Weighted clusters for the spin-1/2 Heisenberg model in a field on a bond-depleted simple cubic lattice, J = (1, 1, 1), h = 1.2

Spins 1/2 sit on an infinite simple cubic lattice with 5/12 of its bonds removed. Its 3D cell has four sites (A1, A2, B1, B2), and B1(1,1,0) is B1 shifted by (1,1,0) cells. Each cell's seven bonds form three symmetry classes:
class 1, J₁ = 1: A1–B1, A1–B1(1,1,0), A2–B2, A2–B2(−1,1,0) (making chains)
class 2, J₂ = 1: A1–B2(0,1,0), A2–B1 (making dimers)
class 3, J₃ = 1: A1–A2(0,0,−1) (making dimers)
H = Σ J Sᵢ·Sⱼ − h Σ Sᶻᵢ counts each bond once, with h = 1.2 and ħ = 1. Bound the ground-state energy per site, e.

Bounds are rounded outwards (lower ones down, upper ones up), and the levels in the term-by-term sum down. Unless stated otherwise, gaps and percentages come from the printed numbers.

Let c₁, c₂, c₃ be the means of ⟨S·S⟩ over each class and m(A), m(B) those of ⟨Sᶻ⟩ over each letter's sites. Then e = c₁ + 0.5 c₂ + 0.25 c₃ − 0.6 m(A) − 0.6 m(B). Let each bond take the field 0.3 |J| from an A site and 0.4 |J| from a B site. One bond splits by its total Sᶻ, with levels −0.25 ± √0.2525, −0.1, 0.6 in classes 1 and 2; −0.75, 0.25, −0.05, 0.55 in class 3. Term by term, e ≥ −(3/2) × 0.7525 − (1/4) × 0.75 > −1.3163.

Any state bounds e from above. These repeat a unit along the given cell vectors, perhaps with commuting or disjoint gates on top, so that interval arithmetic can evaluate them on the infinite lattice.
optimized unit | repeated by | e ≤
eight unentangled spins | (1,1,2) (1,0,0) (0,1,0) | −0.5484
eight spins with 14 commuting gates exp(−iθSᶻSᶻ), one a bond, in local axes | (1,1,2) (1,0,0) (0,1,0) | −0.6572
one 16-site cluster | (1,1,0) (1,−1,0) (0,1,2) | −0.6254
one 16-site cluster joined by four 4-site gates | (1,1,2) (1,1,0) (1,−1,0) | −0.6711

For Anderson's cluster bound, spread one cell's total couplings, 4 for c₁, 2 for c₂, 1 for c₃, −2.4 for m(A) and −2.4 for m(B), over the matching terms in a cluster, to make an operator W. Averaged over its symmetry copies, ⟨W⟩ = 4e in the ground state, so e ≥ λ/4 for its lowest eigenvalue λ. The weights can be tuned, and other terms added with weights that cancel over equivalent places, since neither changes that average. These are six of 50 clusters tried with tuned weights, each the best trade-off of bound and simplicity in its size range, except V, picked as a weaker contrast:
I, A1 with its four neighbours and one further site: A1, A2(0,0,−1), B1, B1(1,1,0), B2(0,1,0), A2
II, a class-1 bond with its five neighbours and one further site: A1, B1, A2(0,0,−1), A2, B2(0,1,0), A1(−1,−1,0), B1(1,1,0), A2(1,1,0)
III, A1 with its four neighbours and five further sites: A1, A2(0,0,−1), B2(0,1,0), B1(0,0,−1), B1, B1(1,1,0), A2, A2(1,1,0), A1(1,1,0), A1(−1,−1,0)
IV, A1 with its four neighbours and seven further sites: A1, A2(0,0,−1), B2(0,1,0), B1(0,0,−1), B1, B1(1,1,0), A2, A2(1,1,0), B2(0,0,−1), B2(−1,1,−1), A1(1,1,0), A1(−1,−1,0)
V, a class-3 bond with its six neighbours and four further sites: A1, A2(0,0,−1), B1(0,0,−1), B2(0,1,0), B1, B2(0,0,−1), B1(1,1,0), B2(−1,1,−1), A1(0,0,−1), A2(1,0,0), A2(0,1,0), A1(−1,−1,−1)
VI, A1 with its four neighbours and nine further sites: A1, A2(0,0,−1), B2(0,1,0), B1(0,0,−1), B1, B1(1,1,0), A2, A2(1,1,0), A2(1,0,0), A2(0,1,0), B2(0,0,−1), B2(−1,1,−1), A1(1,1,0), A1(−1,−1,0)

The table has certified lower bounds on e, with the number of free weights in brackets. The gap is from a row's best bound to the best trial state's energy, relative to that energy's magnitude, 0.6711.
cluster | sites | bonds by class | equal weights | tuned weights | added pair terms | added three-site terms | gap | seconds
I | 6 | 2+2+1 | −0.9416 | −0.7682 (6) | −0.7658 (14) | −0.7649 (29) | 14% | 0.3
II | 8 | 3+3+1 | −0.9039 | −0.7427 (10) | −0.7315 (32) | −0.7297 (100) | 8.7% | 3
III | 10 | 4+4+1 | −0.9062 | −0.7329 (8) | −0.7201 (18) | −0.7187 (32) | 7.1% | 3
IV | 12 | 6+4+1 | −0.9098 | −0.7223 (10) | −0.7124 (30) | −0.7109 (91) | 5.9% | 30
V | 12 | 8+2+1 | −0.8642 | −0.7275 (3) | −0.7275 (5) | none free | 8.4% | 2
VI | 14 | 8+4+1 | −0.9203 | −0.7144 (12) | −0.7032 (38) | not run | 4.8% | 20
On VI, tuned weights close 83% of the gap from −0.9203 and added pair terms 4.5%.

Number the sites of VI from 1 to 14. Each row's terms share its weight evenly.
for | terms | equal weight | mean in a ground state of that W | tuned weight
c₁ | 1–5, 1–6 | 1 | −0.218 | 2.2
c₁ | 2–11, 2–12 | 1 | −0.326 | 0.58
c₁ | 3–9, 3–10 | 1 | −0.477 | 0.61
c₁ | 5–14, 6–13 | 1 | −0.477 | 0.61
c₂ | 1–3 | 0.5 | −0.218 | 1.1
c₂ | 2–4 | 0.5 | −0.326 | 0.29
c₂ | 5–7, 6–8 | 1 | −0.477 | 0.61
c₃ | 1–2 | 1 | −0.455 | 1
m(A) | 1 | −0.3 | 0.334 | −1.41
m(A) | 2 | −0.3 | −0.306 | −0.41
m(A) | 7, 8 | −0.6 | 0.364 | −0.19
m(A) | 9, 10 | −0.6 | 0.364 | −0.2
m(A) | 13, 14 | −0.6 | 0.364 | −0.19
m(B) | 3 | −0.4 | −0.205 | −0.72
m(B) | 4 | −0.4 | 0.468 | −0.08
m(B) | 5, 6 | −0.8 | −0.205 | −1.44
m(B) | 11, 12 | −0.8 | 0.468 | −0.16
Equal weights let m(B) be −0.205 on site 3 but 0.468 on the equivalent site 11. Tuning gives these two terms the weights −0.72 and −0.080, and both means become 0.218 in a mixture of the tuned W's lowest states. For total Sᶻ = −1, 0, 1, 2, 3, W's lowest levels are −2.8158, −2.8426, −2.8579, −2.8574, −2.8318, and no other sector goes below the least of them. With these rounded weights, interval Cholesky factorization proves W ≥ −2.8579, so e ≥ −0.7145. The table's −0.7144 comes from a separate certificate, with the weights tuned to seven decimals.

That optimum still tells apart operators that the lattice makes equivalent. Added terms equalize the sets (a), (b) and (c) in turn, each the best of up to four tried, using four of the 26 further free weights.
set | added terms | mean just before its turn | weight
(a) | SˣSˣ + SʸSʸ on 1–7, 1–8 | 0.172 | −0.18
(a) | SˣSˣ + SʸSʸ on 1–9, 1–10 | 0.172 | −0.17
(a) | SˣSˣ + SʸSʸ on 7–14, 8–13 | 0.272 | 0.35
(b) | SˣSˣ + SʸSʸ on 1–13, 1–14 | 0.171 | −0.18
(b) | SˣSˣ + SʸSʸ on 9–10 | 0.264 | 0.18
(c) | SˣSˣ + SʸSʸ on 3–5, 3–6 | 0.157 | −0.2
(c) | SˣSˣ + SʸSʸ on 4–11, 4–12 | 0.215 | 0.2
The 17 earlier weights are now 2.13, 0.55, 0.68, 0.64, 1.06, 0.3, 0.64, 1, −1.31, −0.42, −0.22, −0.23, −0.22, −0.76, −0.06, −1.45, −0.13. With this rounding, W ≥ −2.8250, so e ≥ −0.7063, a gain of 0.0082. With unrounded weights, the three steps bring 55%, 27% and 18% of the gain. The table's −0.7032 comes from a separate certificate, with all 38 free weights tuned to seven decimals.

The best lower bound is the table's entry for VI with added pair terms, whose certificate isn't printed. So −0.7032 ≤ e ≤ −0.6711, which is 0.1227 to 0.1548 below the unentangled state's −0.5484. Diagonalizing 16 sites with periods (1,1,2) (1,0,0) (0,2,0) gives an uncertified −0.6946.
uncertified mean | optimum of cluster VI | best trial state | difference × coefficient in e
c₁ | −0.3050 | −0.2841 | 0.0209
c₂ | −0.3050 | −0.2851 | 0.0100
c₃ | −0.3392 | −0.3329 | 0.0016
m(A) | 0.0486 | 0.0436 | 0.0030
m(B) | 0.2193 | 0.2252 | −0.0035
The last column adds up to 0.0320, which differs from cluster VI's gap of 0.0321 owing to rounding.

Retuning cluster IV, without added terms, at other values of h gives these bounds, beside some of its uncertified means:
h | e ≥ | m(A) | m(B)
0.45 | −0.6559 | −0.001 | 0.10
0.7 | −0.6720 | 0.01 | 0.15
0.95 | −0.6940 | 0.02 | 0.18
1.45 | −0.7581 | 0.07 | 0.25
1.7 | −0.7995 | 0.08 | 0.26
2.2 | −0.9032 | 0.16 | 0.33
Used as a trial state at another h, the original ground state has energy e + (−0.5 m(A) − 0.5 m(B))(h − 1.2), which can't be below that row's bound. Since e ≤ −0.6711, h = 2.2 gives 0.5 m(A) + 0.5 m(B) ≤ (−0.9032 + 0.6711)/(−1) ≤ 0.233 and h = 0.45 gives 0.5 m(A) + 0.5 m(B) ≥ (−0.6559 + 0.6711)/0.75 ≥ 0.020.